A particle on a ring of eight sites with four leads

A particle hops with amplitude −1 along the bonds 1–2, 1–8, 2–3, 3–4, 4–5, 5–6, 6–7, 7–8, and along semi-infinite chains: one at site 3 and three at site 6. The graph's sites have energies ε, and the chains' sites 0. Is the bottom of the spectrum, E₀, a bound state below the band edge −2?
  (a) ε = (0, 0, 0, 0, 0, 0, 0, 0)
  (b) ε = (1, 0, 0, 1, 2, 1, 2, 1)
  (c) ε = (0, 1, 0, 2, 1, 0, 1, 2)
  (d) ε = (0, −1, 1, 0, 0, 1, −1, 0)

Bounds are rounded outwards (lower ones down, upper ones up). Percentages come from the rounded numbers as printed.

(a) No hopping is positive, so for any positive ψ, H minus the ratios Hψ/ψ is a sum of squares. The least ratio is therefore a lower bound, even if ψ is not normalizable. Let ψ change by a factor x with each step out along a chain, where the ratio is then −x − 1/x. With x = 1/2 and ψ = (6, 6, 7, 8, 13, 25, 13, 8), Hψ on the graph is
  −6 − 8 = −14, −6 − 7 = −13, −6 − 8 − 7/2 = −35/2, −7 − 13 = −20, −8 − 25 = −33, −13 − 13 − 75/2 = −127/2, −25 − 8 = −33, −6 − 13 = −19
The least ratio is −127/50 there and −5/2 outside, so E₀ ≥ −2.54.

For an upper bound, take x = 1/2 and ψ = (1, 1, 2, 2, 4, 8, 4, 2). A chain at site i has the amplitudes ψᵢx, ψᵢx², …, which add ψᵢ²x²/(1 − x²) to the squared norm and −2ψᵢ²x/(1 − x²) to the energy. Over the chains Σψᵢ² = 196, so ⟨H⟩ = [−2(1 + 2 + 2 + 4 + 8 + 32 + 32 + 8) − 196·(4/3)]/[110 + 196·(1/3)] = −659/263 ≤ −2.5057. As that is below −2, the particle binds.

Hence −2.54 ≤ E₀ ≤ −2.5057, a gap of 6.8% of the trial state's binding energy (2.5057 − 2 = 0.5057). Numerically (uncertified) E₀ ≈ −2.5106, so the lower bound has 86% of the slack.

(b) With x = 4/5 and ψ = (5, 10, 15, 8, 8, 24, 7, 4), Hψ is
  5 − 10 − 4 = −9, −5 − 15 = −20, −10 − 8 − 12 = −30, 8 − 15 − 8 = −15, 16 − 8 − 24 = −16, 24 − 8 − 7 − 288/5 = −243/5, 14 − 24 − 4 = −14, 4 − 5 − 7 = −8
The least ratio is −81/40 there and −41/20 outside, so E₀ ≥ −2.05.

For an upper bound, take x = 4/5 and ψ = (1, 2, 3, 2, 2, 7, 2, 1). Over the chains Σψᵢ² = 156, so ⟨H⟩ = [−2(2 + 1 + 6 + 6 + 4 + 14 + 14 + 2) + 1 + 4 + 8 + 49 + 8 + 1 − 156·(40/9)]/[76 + 156·(16/9)] = −2161/1060 ≤ −2.0386. As that is below −2, the particle binds.

Hence −2.05 ≤ E₀ ≤ −2.0386, a gap of 30% of the trial state's binding energy (2.0386 − 2 = 0.0386). Numerically E₀ ≈ −2.0405, so the lower bound has 83% of the slack.

(c) With x = 5/9 and ψ = (3, 2, 3, 3, 9, 27, 9, 3), Hψ is
  −2 − 3 = −5, 2 − 3 − 3 = −4, −2 − 3 − 5/3 = −20/3, 6 − 3 − 9 = −6, 9 − 3 − 27 = −21, −9 − 9 − 45 = −63, 9 − 27 − 3 = −21, 6 − 3 − 9 = −6
The least ratio is −7/3 there and −106/45 outside, so E₀ ≥ −106/45 ≥ −2.3556.

For an upper bound, take x = 4/7 and ψ = (0, 0, 1, 1, 3, 9, 3, 1). Over the chains Σψᵢ² = 244, so ⟨H⟩ = [−2(1 + 3 + 27 + 27 + 3) + 2 + 9 + 9 + 2 − 244·(56/33)]/[102 + 244·(16/33)] = −8482/3635 ≤ −2.3334. As that is below −2, the particle binds.

Hence −2.3556 ≤ E₀ ≤ −2.3334, a gap of 6.7% of the trial state's binding energy (2.3334 − 2 = 0.3334). Numerically E₀ ≈ −2.3402, so the lower bound has 69% of the slack.

(d) With x = 6/11 and ψ = (14, 16, 9, 10, 15, 25, 30, 18), Hψ is
  −16 − 18 = −34, −16 − 14 − 9 = −39, 9 − 16 − 10 − 54/11 = −241/11, −9 − 15 = −24, −10 − 25 = −35, 25 − 15 − 30 − 450/11 = −670/11, −30 − 25 − 18 = −73, −14 − 30 = −44
The least ratio is −22/9 there and −157/66 outside, so E₀ ≥ −22/9 ≥ −2.4445.

For an upper bound, take x = 1/2 and ψ = (3, 4, 2, 2, 3, 5, 6, 4). Over the chains Σψᵢ² = 79, so ⟨H⟩ = [−2(12 + 12 + 8 + 4 + 6 + 15 + 30 + 24) − 16 + 4 + 25 − 36 − 79·(4/3)]/[119 + 79·(1/3)] = −1051/436 ≤ −2.4105. As that is below −2, the particle binds.

Hence −2.4445 ≤ E₀ ≤ −2.4105, a gap of 8.3% of the trial state's binding energy (2.4105 − 2 = 0.4105). Numerically E₀ ≈ −2.4159, so the lower bound has 84% of the slack.